Ground state of a quantum graph with one independent loop and nine Dirichlet ends

The wires are AB, AC, BE, CD, DF, DG, EH, FK, HI, IJ, JK, AO, BO, CO, EO, FO, IO, JO, KO of length 1; HO of length 3. On each, the Hamiltonian is −d²/dx². At an end marked O, ψ = 0. At the vertices A to K, ψ is continuous and its outgoing slopes add up to zero. Bound the lowest level λ₁.

Bounds are rounded outwards (lower ones down, upper ones up), and the tabulated energies are rounded up. Gaps come from the printed bounds.

The total length is 22, and cutting DG would isolate a part from O, so rearrangement onto an interval with one free end gives λ₁ ≥ π²/1936 ≥ 0.00509.

The torsion function w solves −w″ = 1. Its vertex values, named after the vertices, obey Σ(own − neighbour's)/ℓ = Σℓ/2, summed over a vertex's wires, of lengths ℓ:

6A − 2B − 2C = 3
−2A + 6B − 2E = 3
−2A + 6C − 2D = 3
−2C + 6D − 2F − 2G = 3
−2B + 6E − 2H = 3
−2D + 6F − 2K = 3
−2D + 2G = 1
−6E + 14H − 6I = 15
−2H + 6I − 2J = 3
−2I + 6J − 2K = 3
−2F − 2J + 6K = 3

So (A, B, C, D, E, F, G, H, I, J, K) = (58, 57, 69, 101, 65, 69, 117, 90, 65, 57, 58)/32.

wire | ℓ | w, with x from the first end | maximum | ∫w | ∫w²
AB | 1 | 29/16 + 15x/32 − x²/2 | 1.922 at x = 15/32 | 1.880 | 3.54
AC | 1 | 29/16 + 27x/32 − x²/2 | 2.168 at x = 27/32 | 2.068 | 4.29
BE | 1 | 57/32 + 3x/4 − x²/2 | 33/16 at x = 3/4 | 1.990 | 3.97
CD | 1 | 69/32 + 3x/2 − x²/2 | 101/32 at D | 2.740 | 7.59
DF | 1 | 101/32 − x/2 − x²/2 | 101/32 at D | 2.740 | 7.59
DG | 1 | 101/32 + x − x²/2 | 117/32 at G | 3.490 | 12.20
EH | 1 | 65/32 + 41x/32 − x²/2 | 45/16 at H | 2.505 | 6.33
FK | 1 | 69/32 + 5x/32 − x²/2 | 2.168 at x = 5/32 | 2.068 | 4.29
HI | 1 | 45/16 − 9x/32 − x²/2 | 45/16 at H | 2.505 | 6.33
IJ | 1 | 65/32 + x/4 − x²/2 | 33/16 at x = 1/4 | 1.990 | 3.97
JK | 1 | 57/32 + 17x/32 − x²/2 | 1.922 at x = 17/32 | 1.880 | 3.54
AO | 1 | 29/16 − 21x/16 − x²/2 | 29/16 at A | 0.990 | 1.25
BO | 1 | 57/32 − 41x/32 − x²/2 | 57/32 at B | 0.974 | 1.21
CO | 1 | 69/32 − 53x/32 − x²/2 | 69/32 at C | 1.161 | 1.74
EO | 1 | 65/32 − 49x/32 − x²/2 | 65/32 at E | 1.099 | 1.55
FO | 1 | 69/32 − 53x/32 − x²/2 | 69/32 at F | 1.161 | 1.74
HO | 3 | 45/16 + 9x/16 − x²/2 | 2.971 at x = 9/16 | 207/32 | 16.26
IO | 1 | 65/32 − 49x/32 − x²/2 | 65/32 at I | 1.099 | 1.55
JO | 1 | 57/32 − 41x/32 − x²/2 | 57/32 at J | 0.974 | 1.21
KO | 1 | 29/16 − 21x/16 − x²/2 | 29/16 at K | 0.990 | 1.25

For a positive function, the least value of −w″/w is a lower bound (Barta), so λ₁ ≥ 1/max w ≥ 0.2735. As a trial state, w gives λ₁ ≤ ∫w/∫w² ≈ 40.77/91.40, at most 0.4461.

Grounding one more vertex (ψ = 0 there) gives a lowest level of at most λ₂. The new torsion function peaks at 3.184 for A, 3.472 for B, 2.905 for C, 2.912 for D, 3.563 for E, 2.905 for F, 2.940 for G, 3.574 for H, 3.563 for I, 3.472 for J and 3.184 for K. With C grounded it has A = 1159/1174, B = 858/587, D = 1070/587, E = 1114/587, F = 966/587, G = 2727/1174, H = 3207/1174, I = 1160/587, J = 996/587, K = 1895/1174 and peaks on HO, so Barta gives λ₂ ≥ 0.344.

The energy of w is 40.77/91.40 ≈ 0.4461, and its variance is 22/91.40 − 0.4461² ≈ 0.0417. Temple's inequality needs λ₂ above that energy, so 0.344 is of no use with w. Each further step solves −v″ = w and replaces w by v. The table gives its energy and variance, and Temple's bound both with λ₂ ≥ 0.344 and with λ₂ ≥ 0.513, which an exact count of levels proves.

step | upper | variance | lower, with 0.344 | with 0.513 | smaller gap/upper | time so far
1 | 0.4461 | 0.0417 | no bound | no bound | – | <1 ms
2 | 0.4297 | 0.00182 | no bound | 0.4078 | 5.1% | 3 ms
3 | 0.42654 | 0.00049 | no bound | 0.4208 | 1.3% | 5 ms
4 | 0.4252 | 0.00025 | no bound | 0.4223 | 0.68% | 7 ms

With the bound on λ₂ at 1.21 times the last energy, this converges slowly. On a wire of length ℓ, a solution of energy k² is fixed by its end values, which allows an exact count. The number of levels below k² is Σ⌊kℓ/π⌋ plus the number of negative Gaussian pivots of the vertex matrix with diagonal Σ cot kℓ and off-diagonals −1/sin kℓ.

Here every kℓ is below π, so only the pivots count.

k | pivots, A to K | count
0.6501 | 3.95, 3.25, 3.11, 3.07, 3.06, 3.05, 0.160, 1.31, 1.86, 2.47, 0.00042 | 0
0.6502 | 3.94, 3.25, 3.11, 3.07, 3.05, 3.05, 0.160, 1.31, 1.85, 2.47, −0.0072 | 1

The count alone gives 0.42263 ≤ λ₁ ≤ 0.42277.